A one-dimensional cluster ABC with contact forces

The real line holds one particle A of mass 1, one particle B of mass 5 and a fixed centre C. H = Σpᵢ²/2mᵢ + Σgᵢⱼδ(xᵢ − xⱼ) over three pairs (ħ = 1), where g(AB) = −2, g(AC) = 1 and g(BC) = −3. Is ABC stable, and where is the bottom E of its spectrum?

Decimal bounds, including those on the margin of stability, are rounded outwards (lower ones down, upper ones up). Percentages come from the printed bounds.

A pair of reduced mass μ has the cusp exp(−κ|x|), with κ = −μg: κ(AB) = 2 × 5/6 = 5/3, κ(AC) = −1 × 1 = −1 and κ(BC) = 3 × 5 = 15. So AB is bound at −½ × 5/3 × 2 = −5/3 and BC is bound at −½ × 15 × 3 = −45/2.

Share each particle's kinetic energy equally among its attractive pairs (one for A, two for B), which then have reduced masses μ(AB) = 10/11 and μ(BC) = 10. Dropping the AC repulsion leaves E ≥ −Σμg²/2 = −515/11 ≥ −46.8182.

Barta: E is at least the least Hψ/ψ of any positive ψ. The product ψ of the three cusps cancels every δ, and decays in each gap at the rate a = Σκ of the pairs spanning it. With vᵢ = −∂ᵢ ln ψ/mᵢ, the three orderings up to reflection have
ordering | a | v | Hψ/ψ = −Σ½mv² | probability
ABC | 2/3, 14 | −2/3, −8/3, 0 | −2/9 − 160/9 = −18 | 25/47
ACB | 2/3, 50/3 | −2/3, 0, 10/3 | −2/9 − 250/9 = −28 | 21/47
BAC | 50/3, 14 | −10/3, 8/3, 0 | −250/9 − 32/9 = −94/3 | 1/47
The least value, in BAC, proves E ≥ −94/3 ≥ −31.3334. The probabilities go as 1/Πa, and averaging gives E ≤ −3208/141 ≤ −22.7517.

The v need not be a gradient. Squaring ∂ᵢ + mᵢvᵢ proves E ≥ −max Σ½mv² whenever the separation speeds of two neighbours, before and after their exchange, add up to at least −2g: 4 for AB, −2 for AC and 6 for BC. The centre C keeps v = 0. The optimum rounds to this, with v reversed and negated in mirror images.
ordering | v | Σ½mv²
ABC | −1.3, −2.99, 0 | 23.19525
ACB | −0.95, 0, 3.01 | 23.1015
BAC | −2.74, 2.95, 0 | 23.12025
In ACB, for instance, AC has 0.95 − 2.95 = −2 with CAB and CB has 3.01 + 2.99 = 6 with ABC. Hence E ≥ −23.19525.

For an upper bound, let the rate in a gap depend freely on the two groups that it separates: a = 0.95 for A–BC, 15.7 for B–AC and 15.2 for C–AB.
ordering | probability, rounded to sum to 1 | v | Σ½mv² | contacts Σga
ABC | 0.4929 | −0.95, −2.85, 0 | 20.76 | −1.9 − 45.6 = −47.5
ACB | 0.4773 | −0.95, 0, 3.14 | 25.10 | 0.95 − 47.1 = −46.15
BAC | 0.0298 | −3.14, 0.5, 0 | 24.77 | −31.4 + 15.2 = −16.2
The unrounded entries give E ≤ −22.9723, and sums of 3, 8 and 24 such functions give −23.0140, −23.0549 and −23.0591 (0.50 s).

Against E ≤ −23.0591, relative gaps are 103% for shared kinetic energy, 36% for Barta and 0.37% for the unrounded v, whose bound is −23.1455 (8 ms). Dropping the AC repulsion lowers that to −24.469. Uncertified, the optimum's multipliers (and the trial state) give probability 0.496 (0.491) to ACB, 0.460 (0.476) to ABC and 0.044 (0.033) to BAC, while ⟨δ⟩ is 1.20 (1.05) for AB, 0.94 (0.93) for AC and 14.95 (14.98) for BC.

Thresholds are −45/2 for A + BC, −5/3 for C + AB and 0 for B + AC. So ABC is stable, by at least 0.5591 and at most 0.6455, against A + BC.